Ground-state bootstrap of a loop of three Josephson junctions

Superconducting islands 1 and 2 and the ground, 0, are joined by the junctions 1–0, 1–2 and 2–0. A junction of the default area, 1, has capacitance C and Josephson energy 2, in units of e²/2C. A further capacitance 2C joins each of 1–0 and 2–0. H = 4nᵀc⁻¹n + V, where c is the capacitance matrix in units of C, nⱼ = −i ∂/∂φⱼ counts Cooper pairs, with no cut-off, and
  V = −2 cos φ₁ − 2 cos φ₂ − 2 cos(φ₁ − φ₂).
Bound the ground energy E₀ on both sides.

Bounds, including derived ones, are rounded outwards (lower ones down, upper ones up). Gaps and growth factors come from the printed numbers.

Here c = [4, −1; −1, 4], so the charging energy is (16n₁² + 8n₁n₂ + 16n₂²)/15. The ground state is invariant under (φ₁, φ₂) → (−φ₁, −φ₂) and (φ₁, φ₂) → (φ₂, φ₁). For an angle θ, write i[H, θ] = 2κm with [θ, m] = i, and V′ = i[m, V]. The stationarity of m sin tθ is the recursion 2κt⟨m cos tθ m⟩ = ⟨V′ sin tθ⟩ − ½κt³⟨cos tθ⟩. For instance, at t = 1:
  θ = φ₁: κ = 16/15, m = n₁ + 0.25n₂, V′ = 2 sin φ₁ + 0.5 sin φ₂ + 1.5 sin(φ₁ − φ₂)
    ⟨m cos θ m⟩ = (60 − 32⟨cos φ₁⟩ + 45⟨cos φ₂⟩ − 60⟨cos 2φ₁⟩ − 15⟨cos(φ₁ + φ₂)⟩ + 15⟨cos(φ₁ − φ₂)⟩ − 45⟨cos(2φ₁ − φ₂)⟩)/128
  θ = φ₁ − φ₂: κ = 1.6, m = 0.5n₁ − 0.5n₂, V′ = sin φ₁ − sin φ₂ + 2 sin(φ₁ − φ₂)
    ⟨m cos θ m⟩ = (10 + 5⟨cos φ₁⟩ + 5⟨cos φ₂⟩ − 8⟨cos(φ₁ − φ₂)⟩ − 5⟨cos(2φ₁ − φ₂)⟩ − 5⟨cos(φ₁ − 2φ₂)⟩ − 10⟨cos(2φ₁ − 2φ₂)⟩)/32

For a real periodic F, H is the local energy ε = (H exp F)/exp F plus a positive form in the operators ∂ⱼ − ∂ⱼF. Take
  F = 0.8 cos φ₁ + 0.8 cos φ₂ + 0.5 cos(φ₁ − φ₂)
  ∂₁F = −0.8 sin φ₁ − 0.5 sin(φ₁ − φ₂)
  ∂₂F = −0.8 sin φ₂ + 0.5 sin(φ₁ − φ₂)
  ε = (−331 − 550 cos φ₁ − 550 cos φ₂ + 128 cos 2φ₁ + 64 cos(φ₁ + φ₂) − 514 cos(φ₁ − φ₂) + 128 cos 2φ₂ + 120 cos(2φ₁ − φ₂) + 120 cos(φ₁ − 2φ₂) + 75 cos(2φ₁ − 2φ₂))/375
A sum of squares proves ε ≥ −3.7, so E₀ ≥ −3.7. With more harmonics,
  F = 0.92 cos φ₁ + 0.92 cos φ₂ − 0.02 cos 2φ₁ + 0.77 cos(φ₁ − φ₂) − 0.02 cos 2φ₂ − 0.07 cos(2φ₁ − φ₂) − 0.07 cos(φ₁ − 2φ₂)
  ε = (−52491 − 53325 cos φ₁ − 53325 cos φ₂ + 15016 cos 2φ₁ + 9773 cos(φ₁ + φ₂) − 28248 cos(φ₁ − φ₂) + 15016 cos 2φ₂ − 1472 cos 3φ₁ − 424 cos(2φ₁ + φ₂) + 10420 cos(2φ₁ − φ₂) − 424 cos(φ₁ + 2φ₂) + 10420 cos(φ₁ − 2φ₂) − 1472 cos 3φ₂ + 32 cos 4φ₁ − 5432 cos(3φ₁ − φ₂) + 16 cos(2φ₁ + 2φ₂) + 15195 cos(2φ₁ − 2φ₂) − 5432 cos(φ₁ − 3φ₂) + 32 cos 4φ₂ + 196 cos(4φ₁ − φ₂) − 4795 cos(3φ₁ − 2φ₂) − 4795 cos(2φ₁ − 3φ₂) + 196 cos(φ₁ − 4φ₂) + 392 cos(4φ₁ − 2φ₂) + 539 cos(3φ₁ − 3φ₂) + 392 cos(2φ₁ − 4φ₂))/37500
Now ε ≥ −3.58, so E₀ ≥ −3.58.

At level L, an operator O combines products of up to L of V's exponentials, and of up to L − 1 with one nⱼ. Every state has ⟨O†O⟩ ≥ 0, and the ground state is stationary and has ⟨O†[H, O]⟩ ≥ 0 too. The least and greatest ⟨H⟩ that they allow bound E₀, by exactly checked semidefinite duals. The gap is from the lower bound to the best trial energy, relative to the zero-point energy, E₀ − min V ≈ 2.54.

L | operators | lower, from ⟨O†O⟩ alone | lower | upper | gap | seconds
1 | 9 | −3.70 | −3.66 | none | 0.079 | 0.1
2 | 33 | −3.476 | −3.4642 | −2.79 | 0.0016 | 0.2
3 | 75 | −3.4628 | −3.46032 | −3.418 | 4.1×10⁻⁵ | 1
4 | 135 | −3.46090 | −3.4602179 | −3.444 | 9.4×10⁻⁷ | 7

Trial states give E₀ ≤ −3.29 (a product state) and E₀ ≤ −3.4602155 (all |nⱼ| ≤ 15). With constraints left out at level 2:

restriction | lower | distance from the best trial energy grows by
only multiples of one term's angle | −3.4654 | ×1.3
⟨O†[H, O]⟩ ≥ 0 only at level 1, stationarity kept | −3.476 | ×4.0
no product of two exponentials | −3.481 | ×5.2
no new operator uses φ₁ or φ₂ | −3.544 | ×21
no new operator uses φ₁ − φ₂ | −3.4673 | ×1.8

The constraints bound other means too. The last two columns are uncertified.

mean of | certified at level 2, with ⟨H⟩ ≤ the trial energy | an optimum of ⟨O†O⟩ ≥ 0 at level 1 | product state
cos φ₁ | [0.7872, 0.7907] | 0.79 | 0.81
cos(φ₁ − φ₂) | [0.7407, 0.7456] | 0.75 | 0.65
n₁² | [0.605, 0.618] | 0.49 | 0.58
n₁n₂ | [−0.2321, −0.2244] | −0.18 | 0 within 10⁻⁴

O = −sin φ₁ − sin φ₂ has zero mean, ⟨O[H, O]⟩ ≤ 1.825 and ⟨O²⟩ ≥ 0.826, so E₁ − E₀ ≤ 2.210 (diagonalization gives 2.043). With a flux phase of π/2 on junction 1–2 instead, level 2 and a trial state put E₀ in [−2.8570, −2.8535], higher by at least 0.603. With a flux phase of π on junction 1–2 instead, level 2 and a trial state put E₀ in [−1.5405, −1.5384], higher by at least 1.91. Second-order perturbation theory gives −5.00, which is provably too low. The harmonic approximation min V + ½Σω, with min V ≈ −6 and ω ≈ 2.31, 3.10, gives −3.295, which is provably too high.